Gap of a frustration-free condensate with 4 modes

N bosons with annihilators a, b, c, d have the Hamiltonian H/N, where H = B₁†B₁ + B₂†B₂ + B₃†B₃ + B₄†B₄ + B₅†B₅ + B₆†B₆ and
B₁ = a² − ac
B₂ = ab − b²
B₃ = ab − bc
B₄ = ac − cd
B₅ = b² − d²
B₆ = bc − cd
Bound the least nonzero level Δ as N → ∞.

All bounds are rounded outwards (lower ones down, upper ones up). The percentage width comes from the printed bounds.

H is a sum of positive terms hᵢⱼ, one for each pair of particles. On monomials in the creation operators it acts by differentiation, and is an integer matrix. Two particles: H = [[2,0,−1,0,0,0,0], [0,2,0,−2,−1,0,0], [−2,0,2,0,0,−1,0], [0,−1,0,4,0,0,−2], [0,−1,0,0,2,−1,0], [0,0,−1,0,−1,2,0], [0,0,0,−2,0,0,2]] on a²,ab,ac,b²,bc,cd,d²; and H = 0 on any other pair. So a pair term has norm at most 5.679.

Upper bounds. A condensate φ on which every B vanishes has zero energy. Move one boson to an eigenvector of the weighted sum of ∇B∇Bᵀ/|φ|². That state is an eigenstate of H/N up to an error of order 1/√N, so each nonzero eigenvalue x is at least Δ. For example, by amplitudes a:b:c:d,
0:0:1:0 has [[2,0,0,−1], [0,2,0,−1], [0,0,0,0], [−1,−1,0,2]], x(x − 2)(x² − 4x + 2) = 0, so Δ ≤ 2 − √2 ≤ 0.5858.
1:1:1:1 has [[4,−1,−2,−1], [−1,6,0,−5], [−2,0,2,0], [−1,−5,0,6]]/4, x(4x − 11)(4x² − 7x + 2) = 0, so Δ ≤ (7 − √17)/8 ≤ 0.3597.

Lower bounds. H² sums products of pair terms that coincide (≥ 0), share one particle (T) or are disjoint (R ≥ 0). If T + tR ≥ κH for n particles and some fixed t, averaging over the n-subsets of N particles gives T + tR(n − 3)/(N − 3) ≥ κH(N − 2)/(n − 2). For large N the left side is at most H², so Δ ≥ κ/(n − 2).

Lower bounds on Δ as n grows. Knabe's version uses only the n-particle gap ε and the pair term's norm, and the other columns are κ/(n − 2):
n | largest matrix | gap ε of H ≥ | Knabe (ε − 5.679)/(n − 2) | t = 0 | t = 1 | t = 100 | seconds
3 | 19 | 0.4035 | none | fails (≈ −1.5) | fails (≈ −1.5) | fails (≈ −1.5) | 0.02
4 | 34 | 0.7903 | none | fails (≈ −0.60) | fails (≈ −0.46) | fails (≈ −0.13) | 0.02
5 | 55 | 1.12 | none | fails (≈ −0.37) | fails (≈ −0.27) | 0.157 | 0.03
7 | 119 | 1.824 | none | fails (≈ −0.19) | fails (≈ −0.064) | 0.322 | 0.06
10 | 285 | 2.919 | none | fails (≈ −0.055) | 0.0806 | 0.349 | 0.4

So 0.349 ≤ Δ ≤ 0.3597, a width of 3.0% of the upper bound. A worst state (uncertified) at n = 10, t = 100 has mean composition 23:24:28:25%, against 25:25:25:25% for the best condensate above.